Four protons and six neutrons in the 0g9/2 shell with J = 0 and J = 1 pairing: bounds on the lowest T = 1 level

Four protons and six neutrons occupy one j = 9/2 orbit, a finite basis of 20 states, as in the simplest model of ⁹⁰Ru on a ⁸⁰Zr core. In MeV,
H = −n₀ − n₁,
where n_J counts the pairs of angular momentum J = 0, …, 9 (isospin 1 for even J, 0 for odd). Bound E, the lowest of the 1,692 levels with isospin T = 1 and any total spin I.

Bounds are rounded outwards (lower ones down, upper ones up). Gaps and percentages come from the printed numbers.

⟨H⟩ depends only on the mean n_J ≥ 0, so minimizing it under any conditions that every state obeys bounds E from below. There are 10·9/2 = 45 pairs, so E ≥ 45·(−1) = −45. Written as a sum over pairs, T² fixes Y = n₀ + n₂ + n₄ + n₆ + n₈ at T(T + 1)/2 + 3·10·8/8 = 31. These sum rules still give −45.00, at n₀ = 31 and n₁ = 14.

The square of the rank-k multipole operator (k = 1, …, 9) can't be negative. Recoupled into pairs, it is G_k = 10 + 2 Σ R_k(J) n_J ≥ 0, with R_k(J) = −10(−1)^J{9/2 9/2 J; 9/2 9/2 k} (a 6j symbol). The isovector one (k ≥ 1) is G′_k = 30 + 2 (Σ_(J even) − 3 Σ_(J odd)) R_k(J) n_J ≥ 0. The SO(5) quasi-spin Casimir gives n₀ = [(10 − v)(16 − v)/4 + t(t + 1) − 2]/10 at seniority v and reduced isospin t. State counting allows (v, t) = (0, 0), (2, 1), (4, 2), (4, 1) and (4, 0), with n₀ = 19/5, 14/5, 11/5, 9/5 and 8/5, and four more, down to 1/5, so 1/5 ≤ n₀ ≤ 19/5.

Of these 20 inequalities the minimum violates eight. Each step imposes the violated one that raises the bound most. Only the closest runners-up are named, and bounds come from the unrounded minima.
1. G′₉ = 30 − (92378 n₀ + 226746 n₁ + 50388 n₂ + 81396 n₃ + 11628 n₄ + 11628 n₅ + 969 n₆ + 513 n₇ + 19 n₈ + 3 n₉)/46189 is −101 there. Imposing G′₉ ≥ 0 gives E ≥ −15.00, at n₀ ≈ 15.00, n₈ ≈ 16.00 and n₉ = 14. In its place, n₀ ≤ 19/5 would give −17.80, G₃ (which was −73) would give −18.94 and G₅ (which was −63) would give −20.53.
2. Imposing n₀ ≤ 19/5 gives E ≥ −8.37, at n₀ = 19/5, n₁ ≈ 4.56, n₈ = 136/5 and n₉ ≈ 9.44. In its place, G₉ (which was −20) would give −10.56, G₅ (which was −26) would give −11.91 and G₇ (which was −21) would give −11.94.
3. G₅ = 10 − (858 n₀ + 338 n₁ − 247 n₂ − 387 n₃ − 17 n₄ + 339 n₅ + 104 n₆ − 376 n₇ + 204 n₈ − 36 n₉)/429 is −13.3 there. Imposing G₅ ≥ 0 gives E ≥ −8.24, at n₀ = 19/5, n₁ ≈ 4.44, n₆ ≈ 24.24, n₇ ≈ 9.56 and n₈ ≈ 2.96. In its place, G₃ (which was −26) would give −8.29.
4. G₇ = 10 − (43758 n₀ − 5746 n₁ − 21216 n₂ + 11424 n₃ + 11288 n₄ − 19176 n₅ + 12597 n₆ − 4603 n₇ + 927 n₈ − 81 n₉)/21879 is −8.50 there. Imposing G₇ ≥ 0 gives E ≥ −7.84, at n₀ = 19/5, n₁ ≈ 4.03, n₂ ≈ 2.04, n₆ ≈ 12.13, n₇ ≈ 9.97 and n₈ ≈ 13.02. In its place, G₁ (which was −8.3) would give −7.91.
5. G₃ = 10 − (6006 n₀ + 4550 n₁ + 2093 n₂ − 555 n₃ − 2429 n₄ − 2709 n₅ − 1120 n₆ + 1568 n₇ + 2940 n₈ − 1764 n₉)/3003 is −18.6 there. Imposing G₃ ≥ 0 gives E ≥ −7.09, at n₀ = 19/5, n₁ ≈ 3.28, n₂ ≈ 4.47, n₅ ≈ 3.53, n₆ ≈ 21.08, n₇ ≈ 7.18 and n₈ ≈ 1.65. In its place, G′₅ (which was −2.2) would give −7.75.
6. G₁ = 10 − (198 n₀ + 190 n₁ + 174 n₂ + 150 n₃ + 118 n₄ + 78 n₅ + 30 n₆ − 26 n₇ − 90 n₈ − 162 n₉)/99 is −17.5 there. Imposing G₁ ≥ 0 gives E ≥ −6.79, at n₀ ≈ 3.48, n₁ ≈ 3.31, n₂ ≈ 5.89, n₆ ≈ 17.14, n₇ ≈ 1.99, n₈ ≈ 4.49 and n₉ ≈ 8.71. In its place, G′₇ (which was −1.9) would give −7.06.
7. G′₁ = 30 − (198 n₀ − 570 n₁ + 174 n₂ − 450 n₃ + 118 n₄ − 234 n₅ + 30 n₆ + 78 n₇ − 90 n₈ + 486 n₉)/99 is −13.7 there. Imposing G′₁ ≥ 0 gives E ≥ −6.66, at n₀ ≈ 2.87, n₁ ≈ 3.78, n₂ ≈ 4.77, n₅ ≈ 0.263, n₆ ≈ 18.25, n₇ ≈ 2.78, n₈ ≈ 5.12 and n₉ ≈ 7.17. In its place, G′₂ (which was −14) would give −6.69.
8. G′₂ = 30 + (66 n₀ − 174 n₁ + 43 n₂ − 69 n₃ + n₄ + 57 n₅ − 32 n₆ + 96 n₇ − 12 n₈ − 108 n₉)/33 is −12.5 there. Imposing G′₂ ≥ 0 gives E ≥ −6.63, at n₀ ≈ 2.89, n₁ ≈ 3.73, n₂ ≈ 1.82, n₄ ≈ 14.24, n₅ ≈ 0.309, n₇ ≈ 2.84, n₈ ≈ 12.05 and n₉ ≈ 7.12. In its place, G₆ (which was −2.3) would give no gain.
9. G′₄ = 30 + (2574 n₀ − 4602 n₁ + 39 n₂ + 3123 n₃ − 1051 n₄ + 153 n₅ + 984 n₆ − 1992 n₇ − 1116 n₈ − 972 n₉)/1287 is −9.3 there. Imposing G′₄ ≥ 0 gives E ≥ −6.49, at n₀ ≈ 2.99, n₁ ≈ 3.50, n₂ ≈ 2.58, n₄ ≈ 10.35, n₅ ≈ 0.510, n₆ ≈ 4.86, n₇ ≈ 3.08, n₈ ≈ 10.24 and n₉ ≈ 6.91. In its place, G₈ (which was −0.42) would give −6.61.
Now all 20 hold, and G′₉ and n₀ ≤ 19/5 are no longer tight. The linear program's multipliers give a certificate, in which no term after the first is negative in this sector. Using Σ n_J = 45,
H = −3923/605 + (26/77) n₃ + (111/880) G₅ + (17/110) G₇ + (793/4400) G₃ + (163/1100) G₁ + (1/110) G′₁ + (7/176) G′₂ + (13/880) G′₄ + (182/605) (Y − 31) ≥ −3923/605.
Leaving out one group at a time, the linear program falls to −8.32 without the odd-rank G_k and to −6.95 without the G′_k, and can spare seniority or the even-rank G_k.

Trial states in this sector bound E from above. The one of seniority 0, with n_J ≈ 3.80, 0.76, 3.09, 1.78, 5.56, 2.80, 8.04, 3.82, 10.51, 4.84, gives E ≤ −4.56. The best T = 1 vector in 2,592 determinants (80 ms), with n_J ≈ 3.46, 1.35, 3.44, 1.26, 5.73, 2.31, 8.48, 3.73, 9.89, 5.34, gives E ≤ −4.81. The best vector's excess of 1.68 MeV over −6.49 comes from the certificate's terms (multiplier times value in the unrounded state), led by (7/176)·17.4 for G′₂ (41%), (26/77)·1.26 for n₃ (25%), (13/880)·19.0 for G′₄ (17%), (17/110)·0.685 for G₇ (6%) and (111/880)·0.494 for G₅ (4%).

For O of the form a†a†a† (T1) or a†a†a (T2), the three-body terms of O†O + OO† ≥ 0 cancel, which leaves 49 matrix conditions on the n_J, of size ≤ 10. Step 9 violates 31, above all T2 at rank 1/2 and isospin 1/2. That one implies −17 n₀ − 83 n₁ + 33 n₂ + 88 n₃ + 5 n₄ + 55 n₅ + 20 n₆ + 11 n₇ − 25 n₈ ≥ 0, where step 9 has −301, and this cut alone gives −6.26. With all 49, a minimum (uncertified) has n_J ≈ 3.28, 1.66, 3.66, 1.02, 5.58, 2.04, 8.99, 3.62, 9.49, 5.66.
conditions | E ≥ | gap | time
sum rules | −45.00 | 1196% | <1 ms
linear program | −6.49 | 50% | 2 ms
+ T1 | −5.79 | 29% | 20 ms
+ T2 | −4.94 | 3.9% | 70 ms
Gaps to the upper bound are shares of the 3.36 MeV of binding below −1.45, the mean energy of all T = 1 states. So −4.94 ≤ E ≤ −4.81 MeV, with the lower bound from the T2 row, whose own certificate isn't printed.

At fixed I, Σ J(J + 1) n_J is fixed too, and each spin gets its own two lower bounds and upper bound. Here are eight of them.
I | levels | linear program | + T1, T2 | E ≤
0 | 24 | −6.49 | −4.90 | −4.81
1 | 40 | −6.24 | −4.54 | −2.96
2 | 84 | −6.42 | −4.88 | −3.91
3 | 94 | −6.27 | −4.65 | −3.45
4 | 129 | −6.34 | −4.79 | −3.91
5 | 129 | −6.17 | −4.55 | −3.54
6 | 150 | −6.22 | −4.65 | −3.79
7 | 139 | −6.02 | −4.40 | −3.67
The lowest T = 1 level lies at or below −4.81. Run on all 25 possible spins, listed or not, the linear program leaves I ≤ 15 for it, the least bound among the rest being −4.71 at I = 16. Adding T1 and T2 leaves I = 0 or 2, the least bound among the rest being −4.79 at I = 4. The least of all the spins' bounds, at I = 0, sharpens the result to E ≥ −4.90 MeV.